Raising a lower bound with dressed operators: one Be–H σ bond and one empty orbital of beryllium dihydride

Beryllium dihydride (BeH₂, SMILES [BeH2]). Bond lengths in Å: Be–H3 1.28. We keep 2 electrons in 3 localized RHF/cc-pVDZ orbitals, and freeze the other 4. Filled in the mean field: 1 = σ(Be–H3). Empty: 2 = p(Be), 3 = σ*(Be–H3).

Let a_p and b_p remove an up and a down electron from orbital p, and E_pq = a_p†a_q + b_p†b_q. Then H = Σ h_pq E_pq + ½ Σ (pq|rs) (E_pq E_rs − δ_qr E_ps) is defined by these rounded integrals, with h_pq = h_qp and (pq|rs) = (qp|rs) = (rs|pq). Any others are set to zero. That can drop small repulsion integrals, apart from their mean field, which we add to h. With that and the rounding, this H is only a model of the active space. Energies are in millihartree.
h11 = −1054, h22 = −510, h33 = −295, h13 = 107
(11|11) = 575, (11|22) = 329, (11|33) = 532, (22|22) = 365, (22|33) = 328, (33|33) = 530
(12|12) = 28, (13|13) = 123, (23|23) = 29
(11|13) = −107, (22|13) = 30, (33|13) = −114
(12|23) = 26

E₀ is the lowest energy of this finite-basis H for N↑ = 1 up and N↓ = 1 down electrons. Write u_p = a_p†a_p and d_p = b_p†b_p for the occupations. ⟨H⟩ is linear in the moments, the expectation values of normal-ordered products, which make up the reduced density matrices (RDMs). As H is real, we can take the state to be real, so that a product and its adjoint have the same moment. We also average every state over exchanging up and down, so that ⟨d1⟩ = ⟨u1⟩ and so on. Minimizing ⟨H⟩ over all values of the moments that meet a chosen set of necessary conditions is a semidefinite program, and gives a lower bound (the variational 2-RDM method, or bootstrap).

The N-representability conditions that we impose are:
- Sum rules: ⟨(N↑ − 1)X⟩ = ⟨(N↓ − 1)X⟩ = 0, where X is 1, a_p†a_q or b_p†b_q.
- Box bounds: a product of occupations has a moment between 0 and 1, and any other moment is within ±0.5.
- ⟨A†A⟩ ≥ 0 for each single operator A that is a product of one or two creators or annihilators.
- The square O†O has ⟨O†O⟩ ≥ 0 for every real combination O of the operators in a chosen basis, so that their moment matrix ⟨A†B⟩ is positive semidefinite. It has a block for each way of changing N↑ and N↓, up to exchanging them: a†a (with b†b and 1), a†b, aa, ba, a†a†, a†b†, a and a†. Complete blocks give the P (pair), Q (hole pair) and G (particle–hole) conditions. With only two electrons, P alone would already be exact.

This H is small enough to diagonalize, so we do that first. To make a trial state, we take the main kets of the exact lowest state, and optimize and round their amplitudes. This trial state, which we don't normalize, gives an upper bound. In its kets, pq creates the singlet pair a_p†b_q† + a_q†b_p†, and pp creates a_p†b_p†.
ψ = 100|11⟩ − 8|33⟩ − 3|22⟩
Its energy is U ≈ −1543.924, and its correlation energy, counted from its first ket, is 10.9. The orbitals hold 1.99, 0.00 and 0.01 electrons. By the gap we mean U minus the lower bound, and by a gain or loss a rise or fall of the lower bound. We also solve with complete blocks beforehand, and use that bound and E₀ to judge our progress and decide when to stop.

We start with these operators in the basis:
Complete blocks: a†a†
The bound is then −2285.

The solver's cost grows with the size of the moment matrix, so here we add dressed operators: fixed combinations of up to 4 terms, each of which takes only one row. To find candidates, we take the matrix that each block would have if it were complete, as 1 − θ times its value at the minimizer plus θ times its value in ψ. We search it for small submatrices with a negative eigenvalue, and round the lowest eigenvectors of the most promising. There are three ways to use each: imposing only its own square, adding it to the basis as one operator, so that it can mix with the others in its block, and adding each of its terms separately. Each way includes the one before. At each step we try each candidate as one operator, and keep the one that gains most. Afterwards we compare the three ways for the winner and a random sample of the others. Choices are made before rounding, and ties or very near ties are broken arbitrarily. Gains, losses and computed bounds follow from the rounded gaps, so a very small gain or loss shows as zero. Moments, matrix entries, weights and other diagnostics are each rounded from unrounded values, so they can disagree in the last digits, or show as zero when small. Numbers are computed in floating point unless they are called proved. Proved bounds are rounded outwards, and the windows between them come from the printed numbers, as do percentages. By the minimizer we mean the optimal moments, taken near their analytic centre if they aren't unique.

The dual solution is a certificate: it writes ⟨H⟩ as the bound plus nonnegative terms, such as weighted squares. A term's slack is its value in ψ, so the slacks add up to the gap and show where the bound, or ψ, falls short. In a tight certificate, an operator's square can therefore have a large weight only if the operator nearly annihilates ψ. A certificate's split into squares isn't unique, so squares that we quote in different places can come from different splits.

Step 1. The gap is 741. We try 14 candidates, and show 4.
Terms with most slack, taking at most one from each block: 548(0.5 + ⟨d2a1†a3⟩) has 274; 246(0.5 + ⟨a1†b3†b1a3⟩) has 123.
The off-diagonal moments that lower the minimizer's energy most, relative to ψ, are ⟨d3a1†a3⟩ = 0.5 (0.00 in ψ; coefficient −456 in ⟨H⟩, counting every term with this moment), ⟨a1†b3†b1a3⟩ = −0.5 (0.00 in ψ; coefficient 246 in ⟨H⟩) and ⟨a1†b1†b3a3⟩ = −0.5 (−0.08 in ψ; coefficient 246 in ⟨H⟩).
The minimizer has ⟨d2a1†a3⟩ = −0.5 (0.00 in ψ; coefficient 120 in ⟨H⟩), ⟨u2⟩ = 0, ⟨u1d2⟩ = 0 and ⟨u2d3⟩ = 0. For O = a1†b2 − a3†b2,
⟨O†O⟩ = [⟨u2⟩ − ⟨u1d2⟩] + [⟨u2⟩ − ⟨u2d3⟩] + 2⟨d2a1†a3⟩ = 0.00 + 0.00 − 1.00 = −1.00, against less than 0.01 in ψ.
θ | O | ⟨O†O⟩ | in ψ | gain from its square | as one operator | as separate terms
0.7 | a1†a2 + a3†a2 + b1†b2 + b3†b2 | −4.0 | <0.01 | 104 | 104 | 109
0.7 | a1†a2 + 0.7 b1†b2 + 0.7 b3†b2 | −1.4 | <0.01 | 56 | 56 | 80
0 | a1†b2 − a3†b2 | −1.0 | <0.01 | 274 | 274 | 274
0.7 | a1†b3† + a3†b1† | −1.0 | <0.01 | 123 | 123 | 123
We keep a1†b2 − a3†b2. Since a3†b2 takes an electron from the nearly empty p(Be), it nearly annihilates ψ, and its square averages to only 0.0009 there.

Step 2. The gap is 467. We try 14 candidates, and show 5.
Slack in each block or other part of the certificate, leaving out any that rounds to zero: box bounds 459, single operators 6, a†b 1, a†a† 1.
Off the diagonal, the energy is lowered most by ⟨d3a1†a3⟩ = 0.5 (0.00 in ψ; coefficient −456 in ⟨H⟩), ⟨a1†b3†b1a3⟩ = −0.5 (0.00 in ψ; coefficient 246 in ⟨H⟩), ⟨a1†b1†b3a3⟩ = −0.5 (−0.08 in ψ; coefficient 246 in ⟨H⟩) and ⟨a1†b3†b2a2⟩ = −0.5 (0.00 in ψ; coefficient 104 in ⟨H⟩).
The minimizer has ⟨a1†b3†b1a3⟩ = −0.5 (0.00 in ψ; coefficient 246 in ⟨H⟩) and ⟨u1d3⟩ = 0. For O = b3a1 + b1a3,
⟨O†O⟩ = 2⟨u1d3⟩ + 2⟨a1†b3†b1a3⟩ = 0.00 − 1.00 = −1.00, against 0 in ψ.
θ | O | ⟨O†O⟩ | in ψ | gain from its square | as one operator | as separate terms
0 | a1†b1 − a3†b3 | −1.0 | 0 | 123 | 123 | 123
0 | b3a1 + b2a2 + b1a3 | −3.0 | <0.01 | 78 | 78 | 175
0 | b3a1 + b1a3 | −1.0 | 0 | 123 | 123 | 123
0 | a1†b3† + a3†b1† | −1.0 | <0.01 | 123 | 123 | 123
0 | a1†b1† + a1†b3† + a3†b1† + 0.6 a2†b2† | −4.4 | 0.33 | 47 | 47 | 201
We keep a1†b1 − a3†b3.

Step 3. The gap is 344. We try 13 candidates, and show 6.
Off the diagonal, the energy is lowered most by ⟨d3a1†a3⟩ = 0.5 (0.00 in ψ; coefficient −456 in ⟨H⟩), ⟨a1†b1†b3a3⟩ = −0.5 (−0.08 in ψ; coefficient 246 in ⟨H⟩) and ⟨a1†b3†b2a2⟩ = −0.5 (0.00 in ψ; coefficient 104 in ⟨H⟩).
The minimizer has ⟨a1†b3†b2a2⟩ = −0.5 (0.00 in ψ; coefficient 104 in ⟨H⟩), ⟨d1a1†a3⟩ = −0.5 (0.00 in ψ; coefficient −428 in ⟨H⟩), ⟨a1†b1†b2a2⟩ = −0.5 (−0.03 in ψ; coefficient 56 in ⟨H⟩), ⟨u1d1⟩ = 1, ⟨u1d3⟩ = 0, ⟨u2d2⟩ = 0 and ⟨a1†b3†b1a3⟩ = 0. For O = b2a2 + 0.8 b3a1 + 0.8 b1a3 + 0.6 b1a1,
⟨O†O⟩ = ⟨u2d2⟩ + 1.28⟨u1d3⟩ + 0.36⟨u1d1⟩ + 3.2⟨a1†b3†b2a2⟩ + 1.2⟨a1†b1†b2a2⟩ + 1.28⟨a1†b3†b1a3⟩ + 1.92⟨d1a1†a3⟩ = 0.36 (diagonal) − 3.16 (cross terms) = −2.80, against 0.32 in ψ.
θ | O | ⟨O†O⟩ | in ψ | gain from its square | as one operator | as separate terms
0 | a2†a3 + a3†a2 + b1†b2 + b2†b3 | −4.0 | 0.02 | 116 | 116 | 162
0 | a1†a2 + a3†a2 + b1†b2 + b3†b2 | −4.0 | <0.01 | 104 | 104 | 109
0 | b2a2 + 0.8 b3a1 + 0.8 b1a3 + 0.6 b1a1 | −2.8 | 0.32 | 56 | 56 | 91
0 | b2a2 + b3a3 + 0.6 b1a1 | −1.8 | 0.24 | 53 | 53 | 168
0.7 | a1†b1† + a1†b3† | −1.0 | 0.01 | 14 | 14 | 14
0 | a1†b1† + 0.4 a3†b3† | −0.24 | 0.10 | 74 | 74 | 77
We keep a2†a3 + a3†a2 + b1†b2 + b2†b3. Since b2†b3 takes an electron from the nearly empty σ*(Be–H3), it nearly annihilates ψ, and its square averages to only 0.0064 there.

Step 4. The gap is 228.1. We try 18 candidates, and show 5.
Off the diagonal, the energy is lowered most by ⟨d3a1†a3⟩ = 0.5 (0.00 in ψ; coefficient −456 in ⟨H⟩), ⟨a1†b1†b3a3⟩ = −0.5 (−0.08 in ψ; coefficient 246 in ⟨H⟩) and ⟨a1†b3†b2a2⟩ = −0.5 (0.00 in ψ; coefficient 104 in ⟨H⟩).
The minimizer has ⟨a1†b1†b3a3⟩ = −0.5 (−0.08 in ψ; coefficient 246 in ⟨H⟩), ⟨u1⟩ = 1, ⟨u3⟩ = 0, ⟨u1d1⟩ = 1 and ⟨u3d3⟩ = 0. For O = a1†b1† + 0.4 a3†b3†,
⟨O†O⟩ = [1 − 2⟨u1⟩ + ⟨u1d1⟩] + 0.16[1 − 2⟨u3⟩ + ⟨u3d3⟩] + 0.8⟨a1†b1†b3a3⟩ = 0.00 + 0.16 − 0.40 = −0.24, against 0.10 in ψ.
θ | O | ⟨O†O⟩ | in ψ | gain from its square | as one operator | as separate terms
0 | a2†a3 − 0.7 b2†b3 − 0.7 b3†b2 | −1.4 | 0.01 | 46.0 | 46.0 | 46.0
0.7 | a2†a3 + a3†a2 + b1†b2 − b3†b2 | −4.0 | <0.01 | 46.0 | 46.0 | 46.0
0.7 | a1†b1 − a2†b2 | −1.0 | 0 | 28.0 | 50.8 | 51.0
0 | a1†b3 − 0.4 a3†b1 | −0.24 | 0.10 | 73.8 | 87.7 | 126.4
0 | a1†b1† + 0.4 a3†b3† | −0.24 | 0.10 | 65.3 | 65.3 | 67.4
We keep a1†b3 − 0.4 a3†b1.

Step 5. The gap is 140.4. We try 11 candidates, and show 6.
Slack by part: box bounds 100, a†a 1, a†b 32, a†a† 7.
Terms with most slack: the square of a1†b3 − 0.4 a3†b1 − 0.04 a1†b1 + 0.04 a3†b3 with weight 307 has 31; 56(0.5 + ⟨a1†b2†b1a2⟩) has 28; 56(0.5 + ⟨a1†b1†b2a2⟩) has 26.
Off the diagonal, the energy is lowered most by ⟨a1†b3†b2a2⟩ = −0.5 (0.00 in ψ; coefficient 104 in ⟨H⟩), ⟨a1†b2†b3a2⟩ = −0.5 (0.00 in ψ; coefficient 104 in ⟨H⟩), ⟨a1†b1†b3a3⟩ = −0.20 (−0.08 in ψ; coefficient 246 in ⟨H⟩) and ⟨a1†b2†b1a2⟩ = −0.5 (0.00 in ψ; coefficient 56 in ⟨H⟩).
The minimizer has ⟨a1†b3†b2a2⟩ = −0.5 (0.00 in ψ; coefficient 104 in ⟨H⟩), ⟨a1†b2†b3a2⟩ = −0.5 (0.00 in ψ; coefficient 104 in ⟨H⟩), ⟨a2†b3†b2a3⟩ = 0.50 (0.00 in ψ; coefficient 58 in ⟨H⟩), ⟨u2⟩ = 0, ⟨u3⟩ = 0.00, ⟨u1u2⟩ = 0, ⟨u2u3⟩ = 0, ⟨u2a1†a3⟩ = 0 and ⟨a2†b2†b3a3⟩ = 0.50. For O = a2†a3 + a3†a2 + b1†b2 − b3†b2,
⟨O†O⟩ = [⟨u3⟩ − ⟨u2u3⟩] + 2[⟨u2⟩ − ⟨u2u3⟩] + [⟨u2⟩ − ⟨u1u2⟩] + 2⟨a1†b3†b2a2⟩ − 2⟨a2†b2†b3a3⟩ + 2⟨a1†b2†b3a2⟩ − 2⟨a2†b3†b2a3⟩ + 2⟨u2a1†a3⟩ = 0.00 (diagonal) − 4.00 (cross terms) = −4.00, against less than 0.01 in ψ.
θ | O | ⟨O†O⟩ | in ψ | gain from its square | as one operator | as separate terms
0 | a2†a3 + a3†a2 + b1†b2 − b3†b2 | −4.0 | <0.01 | 46.0 | 46.0 | 46.1
0 | a1†a2 + b1†b2 | −1.0 | <0.01 | 28.0 | 62.5 | 74.0
0.7 | b3†b2 + 0.7 a1†a2 − 0.7 a2†a3 | −1.4 | <0.01 | 23.0 | 35.5 | 74.0
0 | a2†b2 − 0.6 a1†b1 − 0.6 a1†b3 + 0.6 a3†b3 | −1.8 | <0.01 | 34.3 | 45.0 | 89.7
0 | b2a2 + 0.6 b3a1 + 0.6 b1a3 − 0.6 b3a3 | −1.8 | <0.01 | 23.1 | 23.1 | 23.1
0 | b2a1 + b1a2 | −1.0 | 0 | 28.0 | 28.0 | 28.0
We keep a1†a2 + b1†b2.

Step 6. The gap is 77.9. We try 12 candidates, and show 4.
Slack by part: box bounds 38, a†a 1, a†b 32, a†a† 7.
Off the diagonal, the energy is lowered most by ⟨a1†b2†b3a2⟩ = −0.5 (0.00 in ψ; coefficient 104 in ⟨H⟩), ⟨a1†b1†b3a3⟩ = −0.20 (−0.08 in ψ; coefficient 246 in ⟨H⟩) and ⟨a1†b1†b2a2⟩ = −0.5 (−0.03 in ψ; coefficient 56 in ⟨H⟩).
The minimizer has ⟨a1†b2†b3a2⟩ = −0.5 (0.00 in ψ; coefficient 104 in ⟨H⟩), ⟨u2⟩ = 0, ⟨u1u2⟩ = 0 and ⟨u2u3⟩ = 0. For O = a1†a2 + b3†b2,
⟨O†O⟩ = [⟨u2⟩ − ⟨u1u2⟩] + [⟨u2⟩ − ⟨u2u3⟩] + 2⟨a1†b2†b3a2⟩ = 0.00 + 0.00 − 1.00 = −1.00, against less than 0.01 in ψ.
θ | O | ⟨O†O⟩ | in ψ | gain from its square | as one operator | as separate terms
0 | a1†a2 + b3†b2 | −1.0 | <0.01 | 11.5 | 11.5 | 11.6
0.7 | a1†a2 + 0.9 b3†b2 − 0.4 b2†b3 | −1.1 | <0.01 | 11.5 | 11.5 | 11.6
0 | b2a1 + b3a2 − 0.2 b2a3 | −1.0 | 0 | 9.5 | 9.5 | 11.5
0.7 | a1†b1† + 0.2 a2†b2† + 0.1 a3†b3† | −0.18 | 0.029 | 23.8 | 23.8 | 29.6
We keep a1†b1† + 0.2 a2†b2† + 0.1 a3†b3†. To see why a1†b1† and a3†b3† go together, note that a1†b1†|33⟩ = a3†b3†|11⟩. These kets have amplitudes −8 and 100 in ψ, so they cancel in a1†b1† + 0.08 a3†b3†. Its square averages to 0.00090 in ψ, against 0.0072 for a1†b1† alone.

Step 7. The gap is 54.1. We try 12 candidates, and show 5.
Terms with most slack: the square of a1†b3 − 0.4 a3†b1 − 0.04 a1†b1 + 0.04 a3†b3 with weight 272 has 28; 23(0.5 + ⟨a1†b2†b3a2⟩) has 12; the square of a1†a2† + … with weight 1048 has 7.
Off the diagonal, the energy is lowered most by ⟨a1†b2†b3a2⟩ = −0.5 (0.00 in ψ; coefficient 104 in ⟨H⟩), ⟨a1†b1†b3a3⟩ = −0.20 (−0.08 in ψ; coefficient 246 in ⟨H⟩) and ⟨a2†b3†b2a3⟩ = −0.25 (0.00 in ψ; coefficient 58 in ⟨H⟩).
The minimizer has ⟨a1†b2†b3a2⟩ = −0.5 (0.00 in ψ; coefficient 104 in ⟨H⟩), ⟨u1d2⟩ = 0 and ⟨u2d3⟩ = 0. For O = b1a2 + b2a3,
⟨O†O⟩ = ⟨u1d2⟩ + ⟨u2d3⟩ + 2⟨a1†b2†b3a2⟩ = 0.00 + 0.00 − 1.00 = −1.00, against 0 in ψ.
θ | O | ⟨O†O⟩ | in ψ | gain from its square | as one operator | as separate terms
0 | b3†b2 + 0.8 a1†a2 − 0.8 a2†a3 − 0.5 b2†b3 | −2.0 | <0.01 | 6.1 | 12.9 | 14.3
0 | a1†b3 − a2†b2 | −1.0 | 0.01 | 11.5 | 17.4 | 48.8
0.7 | a2†b3 + a3†b2 | −1.0 | <0.01 | 2.8 | 9.5 | 9.5
0 | b1a2 + b2a3 | −1.0 | 0 | 11.5 | 11.5 | 11.5
0 | a1†b2† + 0.4 a2†b3† | −0.24 | 0.17 | 6.9 | 6.9 | 10.5
We keep a1†b3 − a2†b2.

Step 8. The gap is 36.7. We try 12 candidates, and show 5.
Slack by part: single operators 0.1, a†a 0.6, a†b 25.3, a†a† 6.6, a†b† 4.1.
The minimizer has ⟨a1†b2†b3a2⟩ = 0.11 (0.00 in ψ; coefficient 104 in ⟨H⟩), ⟨u1d2⟩ = 0 and ⟨u2d3⟩ = 0. For O = b2a1 − b3a2,
⟨O†O⟩ = ⟨u1d2⟩ + ⟨u2d3⟩ − 2⟨a1†b2†b3a2⟩ = 0.00 + 0.00 − 0.22 = −0.22, against 0 in ψ.
θ | O | ⟨O†O⟩ | in ψ | gain from its square | as one operator | as separate terms
0.7 | a1†a2 − 0.9 b3†b2 + 0.4 b2†b3 | −0.23 | 0.003 | 8.6 | 10.7 | 14.0
0 | a1†b3 + a2†b2 | −0.21 | 0.006 | 10.8 | 31.4 | 31.4
0.7 | a2†b2 + 0.9 a1†b3 | −0.19 | 0.005 | 10.4 | 31.4 | 31.4
0 | a1†b3 − 0.2 a3†b1 | −0.039 | 0.014 | 19.0 | 31.4 | 31.4
0 | b2a1 − b3a2 | −0.22 | 0 | 10.8 | 10.8 | 15.2
We keep a1†b3 + a2†b2.

Step 9. The gap is 5.28. We try 9 candidates, and show 5.
Slack by part: single operators 0.1, a†a 0.6, a†b 0.5, a†b† 4.1.
Off the diagonal, the energy is lowered most by ⟨a1†b1†b2a2⟩ = −0.10 (−0.03 in ψ; coefficient 56 in ⟨H⟩), ⟨a1†b1†b3a3⟩ = −0.084 (−0.079 in ψ; coefficient 246 in ⟨H⟩), ⟨a1†a3⟩ = −0.0022 (0.0000 in ψ; coefficient 428 in ⟨H⟩) and ⟨a2†b2†b3a3⟩ = −0.007 (0.002 in ψ; coefficient 58 in ⟨H⟩).
The minimizer has ⟨a1†b1†b2a2⟩ = −0.100 (−0.03 in ψ; coefficient 56 in ⟨H⟩), ⟨u1d1⟩ = 0.99 and ⟨u2d2⟩ = 0. For O = b2a2 + 0.1 b1a1,
⟨O†O⟩ = ⟨u2d2⟩ + 0.01⟨u1d1⟩ + 0.2⟨a1†b1†b2a2⟩ = 0.0000 + 0.0099 − 0.0200 = −0.0101, against 0.0049 in ψ.
θ | O | ⟨O†O⟩ | in ψ | gain from its square | as one operator | as separate terms
0.7 | a1†a2 + 0.05 b2†b1 | −0.0075 | 0.00040 | 0.19 | 0.97 | 1.71
0 | a1†b2 − 0.1 a2†b1 | −0.010 | 0.0049 | 0.94 | 2.80 | 3.43
0.7 | a1†b2 − 0.05 a2†b1 | −0.0075 | 0.00040 | 0.20 | 0.65 | 3.43
0 | b2a2 + 0.1 b1a1 | −0.010 | 0.0049 | 1.53 | 1.53 | 1.99
0 | a1†b1† + 0.1 a2†b2† + 0.1 a3†b3† | −0.010 | 0.0054 | 0.93 | 1.37 | 1.39
We keep a1†b2 − 0.1 a2†b1.

Step 10. The gap is 2.479. We try 14 candidates, and show 6.
Slack by part: box bounds 0.33, single operators 0.64, a†a 0.61, a†b 0.90.
Terms with most slack: the square of b1†b2 + 0.62 a2†a3 + 0.62 a3†a2 + 0.62 b2†b3 + … with weight 74 has 0.6; the square of a1†b2 − 0.37 a3†b2 − 0.06 a2†b1 with weight 377 has 0.5.
The minimizer has ⟨a1†b2†b1a2⟩ = 0.036 (0.00 in ψ; coefficient 56 in ⟨H⟩), ⟨u1⟩ = 0.982, ⟨u2⟩ = 0.009 and ⟨u1d2⟩ = 0. For O = a1†b2† − a2†b1†,
⟨O†O⟩ = 2[1 − ⟨u1⟩ − ⟨u2⟩ + ⟨u1d2⟩] − 2⟨a1†b2†b1a2⟩ = 0.018 − 0.072 = −0.054, against 0.013 in ψ.
θ | O | ⟨O†O⟩ | in ψ | gain from its square | as one operator | as separate terms
0.7 | b1†b2 + 0.7 a2†a3 − 0.6 a1†a2 | −0.095 | 0.0043 | 0.157 | 0.164 | 0.298
0 | a1†b2 − a2†b3 − 0.1 a2†b1 | −0.10 | 0.011 | 0.198 | 0.422 | 1.185
0.7 | a1†b2 − a2†b3 | −0.089 | 0.0072 | 0.185 | 0.372 | 1.185
0 | a1†b1 − 0.4 a3†b3 | −0.0022 | 0 | 0.546 | 1.203 | 1.203
0 | b3a3 + 0.1 b1a1 | −0.0090 | 0.00040 | 1.163 | 1.163 | 1.194
0 | a1†b2† − a2†b1† | −0.054 | 0.013 | 0.119 | 0.119 | 0.119
We keep a1†b1 − 0.4 a3†b3.

Step 11. The gap is 1.276. We try 11 candidates, and show 5.
Terms with most slack: the square of b1†b2 + 0.62 a2†a3 + 0.62 a3†a2 + 0.62 b2†b3 + … with weight 75 has 0.61; the square of a1†b2 − 0.43 a3†b2 − 0.06 a2†b1 with weight 491 has 0.44.
The minimizer has ⟨a2†b2†b3a3⟩ = −0.007 (0.002 in ψ; coefficient 58 in ⟨H⟩), ⟨u1d1⟩ = 0.99, ⟨u2d2⟩ = 0, ⟨u3d3⟩ = 0.004, ⟨a1†b1†b2a2⟩ = −0.06 and ⟨a1†b1†b3a3⟩ = −0.09. For O = b2a2 + b3a3 + 0.1 b1a1,
⟨O†O⟩ = ⟨u2d2⟩ + ⟨u3d3⟩ + 0.01⟨u1d1⟩ + 2⟨a2†b2†b3a3⟩ + 0.2⟨a1†b1†b2a2⟩ + 0.2⟨a1†b1†b3a3⟩ = 0.000 + 0.004 + 0.010 − 0.014 − 0.012 − 0.018 = −0.030, against 0.0001 in ψ.
θ | O | ⟨O†O⟩ | in ψ | gain from its square | as one operator | as separate terms
0.7 | a1†a2 + 0.2 b2†b3 + 0.04 b2†b1 | −0.0011 | 0.00035 | 0.009 | 0.215 | 0.227
0 | a3†b2 − 0.8 a2†b3 | −0.0089 | 0.0088 | 0.019 | 0.333 | 0.409
0.7 | a1†b2 − 0.3 a2†b3 − 0.04 a2†b1 | −0.0025 | 0.00067 | 0.067 | 0.397 | 0.409
0 | b3a3 + 0.1 b1a1 | −0.0032 | 0.00040 | 0.261 | 0.261 | 0.288
0 | b2a2 + b3a3 + 0.1 b1a1 | −0.030 | 0.0001 | 0.229 | 0.229 | 0.926
We keep a1†b2 − 0.3 a2†b3 − 0.04 a2†b1. Note that a1†b2|22⟩ = −a2†b1|11⟩. These kets have amplitudes −3 and 100 in ψ, so they cancel in a1†b2 − 0.03 a2†b1. Its square averages to 0 in ψ, against 0.00089 for a1†b2 alone.

Step 12. The gap is 0.879. We try 6 candidates, and show 5.
Terms with most slack: the square of a3†b2 − 0.53 a2†b3 + 0.18 a1†b2 + … with weight 85 has 0.45.
The minimizer has ⟨u3d3⟩ = 0.0042 (0.0064 in ψ), ⟨a1†b1†b3a3⟩ = −0.084 (−0.079 in ψ; coefficient 246 in ⟨H⟩) and ⟨u1d1⟩ = 0.99. For O = b3a3 + 0.1 b1a1,
⟨O†O⟩ = ⟨u3d3⟩ + 0.01⟨u1d1⟩ + 0.2⟨a1†b1†b3a3⟩ = 0.0042 + 0.0099 − 0.0168 = −0.0027, against 0.00040 in ψ.
θ | O | ⟨O†O⟩ | in ψ | gain from its square | as one operator | as separate terms
0 | a1†a3 + b1†b3 + 0.1 b3†b1 + 0.08 a3†a1 | −0.0019 | 0.00040 | 0.096 | 0.096 | 0.133
0.7 | a1†a3 + b1†b3 + 0.08 a3†a1 + 0.08 b3†b1 | −0.0021 | 0 | 0.125 | 0.125 | 0.133
0 | b3a3 + 0.1 b1a1 | −0.0027 | 0.00040 | 0.189 | 0.189 | 0.220
0 | b2a2 + b3a3 + 0.1 b1a1 | −0.016 | 0.0001 | 0.711 | 0.711 | 0.870
0 | b2a2 + 0.05 b1a1 | −0.0026 | 0.00040 | 0.234 | 0.234 | 0.487
We keep b2a2 + b3a3 + 0.1 b1a1. Note that b3a3|33⟩ = b1a1|11⟩. These kets have amplitudes −8 and 100 in ψ, so they cancel in b3a3 + 0.08 b1a1. Its square averages to 0 in ψ, against 0.0064 for b3a3 alone.

With 12 dressed operators, the bound is −1544.092 and the gap is 0.168. We stop here, because the gap meets our target of 0.262. We did try 11 more candidates, which would have gained up to 0.159, but we leave them out. The operators' squares alone would leave a gap of 55.5, and their separate terms (20 operators) would leave 0.009.
For comparison, a greedy search with up to 12 plain operators picks these, with the gap after each: a1†a3 and d2 → 467; b1†b3 → 344; b3†b1 → 231.6; a2†a3, a3†a2, b1†b2 and b3†b2 → 69.7; a1†a2 → 41.7; b2†b1 → 15.73; u3 → 1.767; b2†b3 → 1.642.

Completing every block, which gives all of P, Q and G, would leave a gap of 0.009. Adding the T1 and T2 conditions as well, ⟨O†O + OO†⟩ ≥ 0 for every cubic O, would leave 0.009.

The sum-of-squares certificate for the conditions that we chose, rounded to rational numbers and verified in exact arithmetic, proves E₀ ≥ −1544.093. These are some of its main squares:
weight | operator | slack
1377 | a1†b3 − 0.08 a3†b1 − 0.07 a1†b1 + 0.07 a3†b3 + … | 0.010
604 | a1†b2 − 0.42 a3†b2 − 0.1 a2†b3 − 0.04 a2†b1 | 0.044
402 | a1†b1 + 0.17 a1†b3 − 0.17 a2†b2 − 0.15 a3†b3 + … | 0.0004
55 | b2a2 + b3a3 + 0.1 b1a1 | 0.005
55 | a1†b1 − a3†b3 + 0.79 a1†b3 + 0.63 a2†b2 + … | <0.0001
Note that a1†b3|33⟩ = −a3†b1|11⟩. These kets have amplitudes −8 and 100 in ψ, so they cancel in a1†b3 − 0.08 a3†b1. Its square averages to 0 in ψ, against 0.0064 for a1†b3 alone.

With the trial state, we have proved −1544.093 ≤ E₀ ≤ −1543.923, a window of 0.170, or 1.6% of ψ's correlation energy. Our earlier diagonalization gave E₀ ≈ −1543.933, so the lower bound is off by 0.160 and the upper by 0.010.